A particle in a wavy disc with the harmonics 2, 3 and 5

A hard wall follows (0.8ρ cos t, ρ sin t), with ρ = 1 + 0.1 cos 2t + 0.1 cos 3t − 0.05 cos 5t. Bound the lowest eigenvalue λ of the continuum −∇² inside.

Bounds, including those on the sums u and v, are rounded outwards (lower ones down, upper ones up). Percentages come from the printed bounds.

The area is 0.809π, so Faber–Krahn gives λ ≥ 7.148. In polar coordinates, these two sums solve −∇²ψ = k²ψ exactly, for k = 2.68 and 2.8:

u = J₀(2.68r) + 0.05 J₁(2.68r) cos θ + 0.49 J₃(2.68r) cos 3θ − 0.19 J₄(2.68r) cos 4θ − 4.8 J₅(2.68r) cos 5θ − 2 J₆(2.68r) cos 6θ + 23 J₇(2.68r) cos 7θ + 170 J₈(2.68r) cos 8θ
v = J₀(2.8r) + 0.01 J₁(2.8r) cos θ + 0.08 J₂(2.8r) cos 2θ + 0.54 J₃(2.8r) cos 3θ − 0.27 J₄(2.8r) cos 4θ − 4 J₅(2.8r) cos 5θ − 1.3 J₆(2.8r) cos 6θ + 15 J₇(2.8r) cos 7θ + 110 J₈(2.8r) cos 8θ

Along the part of the wall that symmetry doesn't repeat, with each term rounded to three decimals and left out if that gives zero:

t | r, θ | u on the wall | v on the wall
0° | 0.920, 0.0° | −0.031 + 0.025 + 0.103 − 0.013 − 0.088 − 0.008 + 0.016 + 0.019 = 0.023 | −0.085 + 0.005 + 0.036 + 0.125 − 0.022 − 0.089 − 0.006 + 0.014 + 0.017 = −0.005
15° | 0.933, 18.5° | −0.048 + 0.024 + 0.060 − 0.004 + 0.004 + 0.003 − 0.011 − 0.018 = 0.010 | −0.102 + 0.004 + 0.029 + 0.073 − 0.006 + 0.004 + 0.003 − 0.010 − 0.016 = −0.021
30° | 0.934, 35.8° | −0.050 + 0.020 − 0.032 + 0.011 + 0.094 + 0.007 − 0.006 + 0.006 = 0.050 | −0.104 + 0.004 + 0.012 − 0.039 + 0.019 + 0.095 + 0.006 − 0.005 + 0.005 = −0.007
45° | 0.874, 51.3° | 0.034 + 0.017 − 0.083 + 0.010 + 0.016 − 0.004 + 0.012 + 0.008 = 0.010 | −0.021 + 0.003 − 0.008 − 0.100 + 0.017 + 0.016 − 0.003 + 0.010 + 0.007 = −0.079
60° | 0.787, 65.2° | 0.161 + 0.012 − 0.069 + 0.001 − 0.036 − 0.003 − 0.001 − 0.005 = 0.060 | 0.108 + 0.002 − 0.021 − 0.085 + 0.002 − 0.037 − 0.002 − 0.001 − 0.005 = −0.039
75° | 0.785, 77.9° | 0.165 + 0.006 − 0.042 − 0.005 − 0.037 + 0.001 − 0.006 − 0.001 = 0.081 | 0.112 + 0.001 − 0.029 − 0.052 − 0.009 − 0.038 + 0.001 − 0.005 − 0.001 = −0.020
90° | 0.900, 90.0° | −0.004 − 0.012 + 0.007 + 0.016 = 0.007 | −0.058 − 0.036 − 0.020 + 0.006 + 0.015 = −0.093
105° | 1.020, 102.1° | −0.157 − 0.005 + 0.075 − 0.012 + 0.121 + 0.004 + 0.032 − 0.005 = 0.053 | −0.207 − 0.001 − 0.035 + 0.090 − 0.020 + 0.121 + 0.003 + 0.028 − 0.004 = −0.025
120° | 1.025, 114.8° | −0.163 − 0.009 + 0.124 + 0.003 + 0.118 − 0.012 + 0.004 − 0.041 = 0.024 | −0.213 − 0.002 − 0.025 + 0.149 + 0.005 + 0.119 − 0.010 + 0.003 − 0.037 = −0.011
135° | 0.938, 128.7° | −0.055 − 0.015 + 0.096 + 0.013 − 0.022 − 0.005 − 0.018 + 0.014 = 0.008 | −0.109 − 0.003 − 0.008 + 0.117 + 0.021 − 0.022 − 0.004 − 0.016 + 0.013 = −0.011
150° | 0.860, 144.2° | 0.053 − 0.022 + 0.027 + 0.009 − 0.065 + 0.004 + 0.003 + 0.003 = 0.012 | −0.002 − 0.004 + 0.011 + 0.032 + 0.014 − 0.066 + 0.004 + 0.003 + 0.003 = −0.005
165° | 0.838, 161.5° | 0.084 − 0.026 − 0.047 − 0.003 − 0.003 + 0.002 + 0.006 − 0.008 = 0.005 | 0.030 − 0.005 + 0.027 − 0.058 − 0.004 − 0.003 + 0.001 + 0.005 − 0.007 = −0.014
180° | 0.840, 180.0° | 0.082 − 0.027 − 0.084 − 0.010 + 0.058 − 0.005 − 0.009 + 0.009 = 0.014 | 0.028 − 0.005 + 0.034 − 0.102 − 0.016 + 0.059 − 0.004 − 0.008 + 0.009 = −0.005

A fine grid with a bound on the second derivative proves u ≥ 0.0049 and v ≤ −0.0044 on the whole wall. As v(0) = 1, a nodal domain of v lies inside, so λ ≤ 2.8² = 7.84. If u were negative somewhere inside, that nodal domain would have the level 2.68², and so by Faber–Krahn an area of at least 0.8051π. For r ≤ 0.1, |Jₘ(x)| ≤ (x/2)ᵐ/m! gives u ≥ J₀(0.268) − 0.007 > 0. The remaining area 0.799π is too small. So u is positive, and by Barta λ ≥ 2.68² = 7.1824. Linear programs for the coefficients, which must leave a margin for the gaps in the grid, give:

highest order | lower | upper | gap/upper | time
0 | 5.35 | 9.77 | 45% | 0.2 s
1 | 5.61 | 9.36 | 40% | 0.3 s
2 | 6.13 | 8.90 | 31% | 0.2 s
4 | 6.48 | 8.46 | 23% | 0.4 s
7 | 7.18 | 7.85 | 8.5% | 0.5 s
11 | 7.35 | 7.68 | 4.3% | 1.0 s
17 | 7.43 | 7.60 | 2.2% | 1.1 s

The best lower bound, 7.43, beats Faber–Krahn by 3.9%.